Ground-state positivity for the transverse-field Ising model on a hexagon

Each site has a spin ½ with Pauli matrices X, Y, Z, and a string is a product of these. Without a trial state, bound ⟨O⟩ from below in every ground state, for
  (a) H = −3Z₁Z₂ − 3Z₁Z₆ − 3Z₂Z₃ − 3Z₃Z₄ − 3Z₄Z₅ − 3Z₅Z₆ − 2X₁ − 2X₂ − 2X₃ − 2X₄ − 2X₅ − 2X₆
    O = X₆
  (b) H = 2Z₁Z₂ + 2Z₁Z₆ + 2Z₂Z₃ + 2Z₃Z₄ + 2Z₄Z₅ + 2Z₅Z₆ − X₁ − X₂ − X₃ − X₄ − X₅ − X₆
    O = X₅
  (c) H = −2Z₁Z₂ − 2Z₁Z₆ − 2Z₂Z₃ − 2Z₃Z₄ − 2Z₄Z₅ − 2Z₅Z₆ − 5X₁ − 5X₂ − 5X₃ − 5X₄ − 5X₅ − 5X₆
    O = X₆

Lower bounds are rounded down. Percentages come from the rounded numbers as printed.

(a) No operator A can lower a ground state's energy E₀, so ⟨A†[H, A]⟩ = ⟨A†(H − E₀)A⟩ ≥ 0. Write Re for the Hermitian part. Squares have nonnegative means in any state. Take
  A₁ = 3Z₆ − iY₆
    [H, A₁] = 6Z₁X₆ + 6Z₅X₆ + 12iY₆ − 4Z₆
    Re(A₁†[H, A₁]) = −24 + 6Z₁Z₆ + 6Z₅Z₆ + 40X₆
  A₂ = 5Y₆ + 2iZ₆ − 2iZ₁X₆ − 3iZ₅X₆
    A₂†A₂ = 42 − 20X₆ − 20Z₁Z₆ − 30Z₅Z₆ + 12Z₁Z₅
Let W = 5Re(A₁†[H, A₁]) + A₂†A₂, and compare it with O term by term:
operator | coefficient in W | in 180·O
X₆ | 5·40 − 20 = 180 | 180
Z₁Z₆ | 5·6 − 20 = 10 | 0
Z₅Z₆ | 5·6 − 30 = 0 | 0
Z₁Z₅ | 12 | 0
1 | 5·(−24) + 42 = −78 | 0
So 180·O = W + 78 − 10Z₁Z₆ − 12Z₁Z₅. As ⟨W⟩ ≥ 0 and no string's mean exceeds 1 in size, ⟨O⟩ ≥ (78 − 10 − 12)/180 = 14/45 ≥ 0.3111.

Numerically (uncertified) the mean is 0.378, of which the bound proves 82%.

(b) Take
  A₁ = Y₅ + 4iZ₅
    [H, A₁] = −4iZ₄X₅ − 4iX₅Z₆ − 2iZ₅ − 8Y₅
    Re(A₁†[H, A₁]) = −16 − 4Z₄Z₅ − 4Z₅Z₆ + 34X₅
Let W = 7Re(A₁†[H, A₁]):
operator | in W | in 238·O
X₅ | 7·34 = 238 | 238
Z₄Z₅ | 7·(−4) = −28 | 0
Z₅Z₆ | 7·(−4) = −28 | 0
1 | 7·(−16) = −112 | 0
So 238·O = W + 112 + 28Z₄Z₅ + 28Z₅Z₆. Thus ⟨O⟩ ≥ (112 − 28 − 28)/238 = 4/17 ≥ 0.2352.

Numerically the mean is 0.265, of which the bound proves 89%.

(c) A commutator with H has mean 0 in any eigenstate. Take
  A₁ = 8Z₆ − 7iY₆ + Z₁
    [H, A₁] = 28Z₁X₆ − 70Z₆ + 28Z₅X₆ + 10iY₁ + 80iY₆
    Re(A₁†[H, A₁]) = −1120 + 126Z₁Z₆ + 196Z₅Z₆ + 10X₁ + 1158X₆ + 28Z₁Z₅X₆ − 70Y₁Y₆
  A₂ = 6X₆ − 7Z₅Z₆ + 2iZ₁Y₆ + 8iZ₅Y₆
    A₂†A₂ = 153 − 24Z₁Z₆ − 96Z₅Z₆ − 28Z₁Z₅X₆ − 112X₆ + 32Z₁Z₅
  i[H, Z₁Y₆]/2 = −2X₆ − 2Z₁Z₅X₆ − 5Y₁Y₆ + 5Z₁Z₆, whose mean is 0
Let W = Re(A₁†[H, A₁]) + 2A₂†A₂ − 14(i[H, Z₁Y₆]/2):
operator | in W | in 962·O
X₆ | 1158 + 2·(−112) − 14·(−2) = 962 | 962
Z₁Z₆ | 126 + 2·(−24) − 14·5 = 8 | 0
Z₅Z₆ | 196 + 2·(−96) = 4 | 0
X₁ | 10 | 0
Z₁Z₅X₆ | 28 + 2·(−28) − 14·(−2) = 0 | 0
Y₁Y₆ | −70 − 14·(−5) = 0 | 0
Z₁Z₅ | 2·32 = 64 | 0
1 | −1120 + 2·153 = −814 | 0
So 962·O = W + 814 − 8Z₁Z₆ − 4Z₅Z₆ − 10X₁ − 64Z₁Z₅. Thus ⟨O⟩ ≥ (814 − 8 − 4 − 10 − 64)/962 = 28/37 ≥ 0.7567.

Numerically the mean is 0.958, of which the bound proves 79%.